Temple's inequality for the spin-1/2 XXZ model on a sawtooth ring of four triangles

The bonds ⟨ij⟩ are 1–2, 1–3, 1–7, 1–8, 2–3, 3–4, 3–5, 4–5, 5–6, 5–7, 6–7, 7–8. H = Σ J [Δ SᵢᶻSⱼᶻ − SᵢˣSⱼˣ − SᵢʸSⱼʸ], in the sector whose total Sᶻ is N below its maximum. Enclose the lowest eigenvalue E₀ for
  (a) N = 4; J = 4; Δ = 1
  (b) N = 4; J = 4; Δ = 2

Bounds on energies and overlaps are rounded outwards (lower ones down, upper ones up). Percentages come from the rounded numbers as printed.

(a) No off-diagonal element is positive, so by Perron–Frobenius some ground state is nonnegative and has every symmetry. Up to the site permutations (1 3 5 7)(2 4 6 8) and (1 3)(4 8)(5 7), and flipping all spins, the amplitudes (with their weights) are ψ₁ on ↓↓↓↓↑↑↑↑ (8), ψ₂ on ↓↓↓↑↓↑↑↑ (16), ψ₃ on ↓↓↓↑↑↓↑↑ (8), ψ₄ on ↓↓↑↓↓↑↑↑ (8), ψ₅ on ↓↓↑↓↑↓↑↑ (16), ψ₆ on ↓↓↑↓↑↑↓↑ (8), ψ₇ on ↓↓↑↑↓↓↑↑ (4), ψ₈ on ↓↑↓↑↓↑↓↑ (2). The weight w counts the configurations that share an amplitude. H is symmetric for the squared norm Σ wψ², and ⟨H⟩ = Σ wψ(Hψ)/Σ wψ². On the amplitudes, H acts as
  (Hψ)₁ = 4ψ₁ − 4ψ₂ − 4ψ₄
  (Hψ)₂ = −2ψ₁ − 2ψ₂ − 2ψ₃ − 2ψ₄ − 2ψ₅ − 2ψ₆
  (Hψ)₃ = −4ψ₂ − 4ψ₅ − 4ψ₇
  (Hψ)₄ = −4ψ₁ − 4ψ₂ − 4ψ₄ − 4ψ₅ − 4ψ₆
  (Hψ)₅ = −2ψ₂ − 2ψ₃ − 2ψ₄ − 6ψ₅ − 4ψ₆ − 2ψ₇ − 2ψ₈
  (Hψ)₆ = −4ψ₂ − 4ψ₄ − 8ψ₅ − 4ψ₆
  (Hψ)₇ = −8ψ₃ − 8ψ₅ − 4ψ₇
  (Hψ)₈ = −16ψ₅ − 4ψ₈

Delete row and column 5. What is left maps (2, 2, 1, 4, 3, 1, 1) to (−16, −24, −12, −44, −36, −12, −4), so none of its levels is below the smallest entry-by-entry ratio of the second vector to the first (Barta). By interlacing, the second level of these equations is at least β = −12. Then ⟨(H − E₀)(H − β)⟩ ≥ 0 gives E₀ ≥ ⟨H⟩ − σ²/(β − ⟨H⟩), for a state of variance σ² with ⟨H⟩ < β (Temple), while E₀ ≤ ⟨H⟩.

ψ = (1, 2, 2, 3, 3, 3, 3, 4) has Hψ = (−16, −28, −32, −48, −58, −56, −52, −64), and
  ⟨ψ|ψ⟩ = 8 + 64 + 32 + 72 + 144 + 72 + 36 + 32 = 460
  ⟨ψ|Hψ⟩ = −128 − 896 − 512 − 1152 − 2784 − 1344 − 624 − 512 = −7952
  ⟨Hψ|Hψ⟩ = 2048 + 12544 + 8192 + 18432 + 53824 + 25088 + 10816 + 8192 = 139136
So ⟨H⟩ = −7952/460 = −1988/115 ≤ −17.2869 and σ² = 139136/460 − (7952/460)² ≈ 3.6307. In terms of the three sums, Temple's bound is (β⟨ψ|Hψ⟩ − ⟨Hψ|Hψ⟩)/(β⟨ψ|ψ⟩ − ⟨ψ|Hψ⟩), so E₀ ≥ [−12·(−7952) − 139136]/[−12·460 + 7952] = −683/38 ≥ −17.9737.

ψ = (3, 6, 7, 10, 13, 12, 12, 15) has Hψ = (−52, −102, −124, −176, −226, −216, −208, −268), and
  ⟨ψ|ψ⟩ = 72 + 576 + 392 + 800 + 2704 + 1152 + 576 + 450 = 6722
  ⟨ψ|Hψ⟩ = −1248 − 9792 − 6944 − 14080 − 47008 − 20736 − 9984 − 8040 = −117832
  ⟨Hψ|Hψ⟩ = 21632 + 166464 + 123008 + 247808 + 817216 + 373248 + 173056 + 143648 = 2066080
So ⟨H⟩ = −117832/6722 ≤ −17.5293 and σ² = 2066080/6722 − (117832/6722)² ≈ 0.0843. Then E₀ ≥ [−12·(−117832) − 2066080]/[−12·6722 + 117832] = −1772/101 ≥ −17.5446. This state's squared overlap with the ground state is at least (β − ⟨H⟩)/(β − E₀) (Eckart), and so by the lower bound at least 0.997.

Hence −17.5446 ≤ E₀ ≤ −17.5293, a gap of 0.11% of the trial energy's depth below the best unsymmetrized configuration (at −4). Numerically (uncertified) E₀ ≈ −17.5340, so the lower bound has 69% of the slack.

(b) Now
  (Hψ)₁ = 8ψ₁ − 4ψ₂ − 4ψ₄
  (Hψ)₂ = −2ψ₁ − 2ψ₂ − 2ψ₃ − 2ψ₄ − 2ψ₅ − 2ψ₆
  (Hψ)₃ = −4ψ₂ − 4ψ₅ − 4ψ₇
  (Hψ)₄ = −4ψ₁ − 4ψ₂ − 8ψ₄ − 4ψ₅ − 4ψ₆
  (Hψ)₅ = −2ψ₂ − 2ψ₃ − 2ψ₄ − 10ψ₅ − 4ψ₆ − 2ψ₇ − 2ψ₈
  (Hψ)₆ = −4ψ₂ − 4ψ₄ − 8ψ₅ − 8ψ₆
  (Hψ)₇ = −8ψ₃ − 8ψ₅ − 8ψ₇
  (Hψ)₈ = −16ψ₅ − 8ψ₈

Delete row and column 5. What is left maps (2, 2, 2, 5, 4, 3, 1) to (−12, −30, −20, −72, −60, −40, −8), so β = −15.

ψ = (0, 1, 1, 2, 3, 3, 2, 4) has Hψ = (−12, −20, −24, −44, −62, −60, −48, −80), and
  ⟨ψ|ψ⟩ = 16 + 8 + 32 + 144 + 72 + 16 + 32 = 320
  ⟨ψ|Hψ⟩ = −320 − 192 − 704 − 2976 − 1440 − 384 − 640 = −6656
  ⟨Hψ|Hψ⟩ = 1152 + 6400 + 4608 + 15488 + 61504 + 28800 + 9216 + 12800 = 139968
So ⟨H⟩ = −6656/320 = −104/5 = −20.8 and σ² = 139968/320 − (6656/320)² = 4.76. Then E₀ ≥ [−15·(−6656) − 139968]/[−15·320 + 6656] = −627/29 ≥ −21.6207.

ψ = (2, 4, 5, 9, 12, 11, 10, 14) has Hψ = (−36, −86, −104, −188, −248, −236, −216, −304), and
  ⟨ψ|ψ⟩ = 32 + 256 + 200 + 648 + 2304 + 968 + 400 + 392 = 5200
  ⟨ψ|Hψ⟩ = −576 − 5504 − 4160 − 13536 − 47616 − 20768 − 8640 − 8512 = −109312
  ⟨Hψ|Hψ⟩ = 10368 + 118336 + 86528 + 282752 + 984064 + 445568 + 186624 + 184832 = 2299072
So ⟨H⟩ = −109312/5200 = −6832/325 ≤ −21.0215 and σ² = 2299072/5200 − (109312/5200)² ≈ 0.2242. Then E₀ ≥ [−15·(−109312) − 2299072]/[−15·5200 + 109312] ≥ −21.0588. This state's squared overlap with the ground state is at least 0.993.

Hence −21.0588 ≤ E₀ ≤ −21.0215, a gap of 0.29% of the trial energy's depth below the best unsymmetrized configuration (at −8). Numerically E₀ ≈ −21.0315, so the lower bound has 73% of the slack.